Certifying the spin gap of the cyclononatetraenyl cation in the Hubbard model

The neutral parent is C₉H₉, with the SMILES [CH]1C=CC=CC=CC=C1. Its nine carbons, numbered in that order, have one π orbital each, and the nine bonds are 1–2–…–9 and 1–9. The Hamiltonian is H = −t Σ hᵢⱼ + U Σ nᵢ↑nᵢ↓, where hᵢⱼ = Σσ (c†ᵢσ cⱼσ + h.c.) hops along a bond. Here t = 1 and U = 1, so energies are in units of t.

For eight π electrons in this finite lattice model, E(S) is the lowest energy with total spin S. Which spin lies lowest, and by how much?

Bounds are rounded outwards (lower ones down, upper ones up). Gaps and percentages come from the rounded numbers.

The Hückel levels are −2, −1.532 (twice), −0.347 (twice), 1 (twice) and 1.879 (twice), so eight free electrons leave an open shell, with two in the two orbitals at −0.347. The table has the first four of the five possible spins.

S | multiplets | free electrons | E(S) ≤ (Lanczos vector)
0 | 5,292 | −10.82 | −9.211
1 | 7,560 | −10.82 | −9.284
2 | 2,700 | −8.29 | −7.078
3 | 315 | −5.76 | −5.036

The trial states suggest Δ = E(0) − E(1) ≈ 0.073, but a positive lower bound on Δ needs a lower bound on E(0) above −9.284. We minimize ⟨H⟩ over moments for which ⟨A†B⟩ is a positive semidefinite matrix, and verify the dual solution in interval arithmetic. The sector enters as ⟨A†Z⟩ = 0 for Z = Σnᵢ − 8 and the total Sᶻ − S and S⁺, which annihilate a multiplet's top state. Moments are averaged over the 18 permutations of the atoms that preserve H. Rung 0 draws A and B from 1, cᵢσ, nᵢ, nᵢ↑nᵢ↓, cᵢ↑cᵢ↓ and the spins Sᵢ, and each later rung adds a family, all together with adjoints, spin-rotated images and i ↔ j.

rung | added | moments | seconds | E(0) ≥ | E(1) ≥ | Δ ≥ | Δ ≤
0 | – | 26 and 43 | 0.2 | −10.823 | −10.823 | −1.539 | 1.612
1 | nᵢ↓cᵢ↑ on the 9 atoms | 34 and 59 | 0.1 | −9.667 | −9.397 | −0.383 | 0.186
2 | Sᶻᵢcⱼ↑ + S⁻ᵢcⱼ↓ on the 9 bonds | 60 and 112 | 0.3 | −9.456 | −9.346 | −0.172 | 0.135
3 | Sᶻᵢcₖ↑ + S⁻ᵢcₖ↓ on the 9 pairs i, k two bonds apart | 99 and 197 | 0.7 | −9.424 | −9.331 | −0.140 | 0.120
4 | nᵢcⱼ↑ on the 9 bonds | 148 and 297 | 2.0 | −9.420 | −9.319 | −0.136 | 0.108
5 | c†ⱼ↓cᵢ↑cᵢ↓ on the 9 bonds | 209 and 419 | 3.5 | −9.408 | −9.301 | −0.124 | 0.090
6 | c†c and cc on all 36 pairs (the D, Q and G conditions) | 303 and 663 | 12 | −9.251 | −9.295 | 0.033 | 0.084
7 | the spin-½ parts of c†cc, one factor per atom, on the 9 connected triples | 519 and 1114 | 34 | −9.241 | −9.290 | 0.043 | 0.079

Rung 6 is the first to prove Δ > 0, and the last bracket is 49% as wide as the expected gap. For the other spins, rung 0 without the condition on S⁺ gives E(S) ≥ −8.291 for all S ≥ 2. So the ground state is a triplet, and these bounds put every other spin at least 0.043 higher. The differences of each rung's two lower bounds, −0.270, −0.110, −0.093, −0.101, −0.107, 0.044 and 0.049 from rung 1 on, are only estimates, and rungs 1, 2, 3, 4 and 5 have the sign opposite to the trial states'.

Fixing Sᶻ = 0 alone could never prove this order, since the triplet has such a component too. At rung 7 the bound with no condition on the spin is −9.300, against −9.241 for S = 0.

Some uncertified moments at rung 7, beside the symmetry-averaged trial states', are:

moment | S = 0, optimum | S = 0, trial | S = 1, optimum | S = 1, trial
⟨Sᶻ₁⟩ | 0.000 | 0.000 | 0.111 | 0.111
⟨h₁₂⟩ | 1.181 | 1.184 | 1.187 | 1.188
electrons per orbital at −2.000 | 1.984 | 1.987 | 1.988 | 1.988
electrons per orbital at −1.532 | 1.980 | 1.984 | 1.984 | 1.986
electrons per orbital at −0.347 | 0.991 | 0.991 | 0.998 | 0.999
electrons per orbital at 1.000 | 0.023 | 0.020 | 0.013 | 0.012

For other values of U the first rungs give these lower bounds on Δ.

U | E(1) ≤ | E(0) ≤ | difference | rung 1 | rung 2 | rung 3 | rung 4 | rung 5 | rung 6 | rung 7
2 | −8.005 | −7.923 | 0.082 | −0.738 | −0.371 | −0.300 | −0.287 | −0.256 | −0.059 | −0.024
4 | −6.181 | −6.146 | 0.035 | −1.257 | −0.697 | −0.572 | −0.521 | −0.452 | −0.319 | −0.241
8 | −4.414 | −4.404 | 0.010 | −1.657 | −0.909 | −0.743 | −0.614 | −0.501 | −0.450 | −0.360
16 | −3.261 | −3.216 | 0.045 | −1.784 | −0.910 | −0.699 | −0.494 | −0.322 | −0.306 | −0.251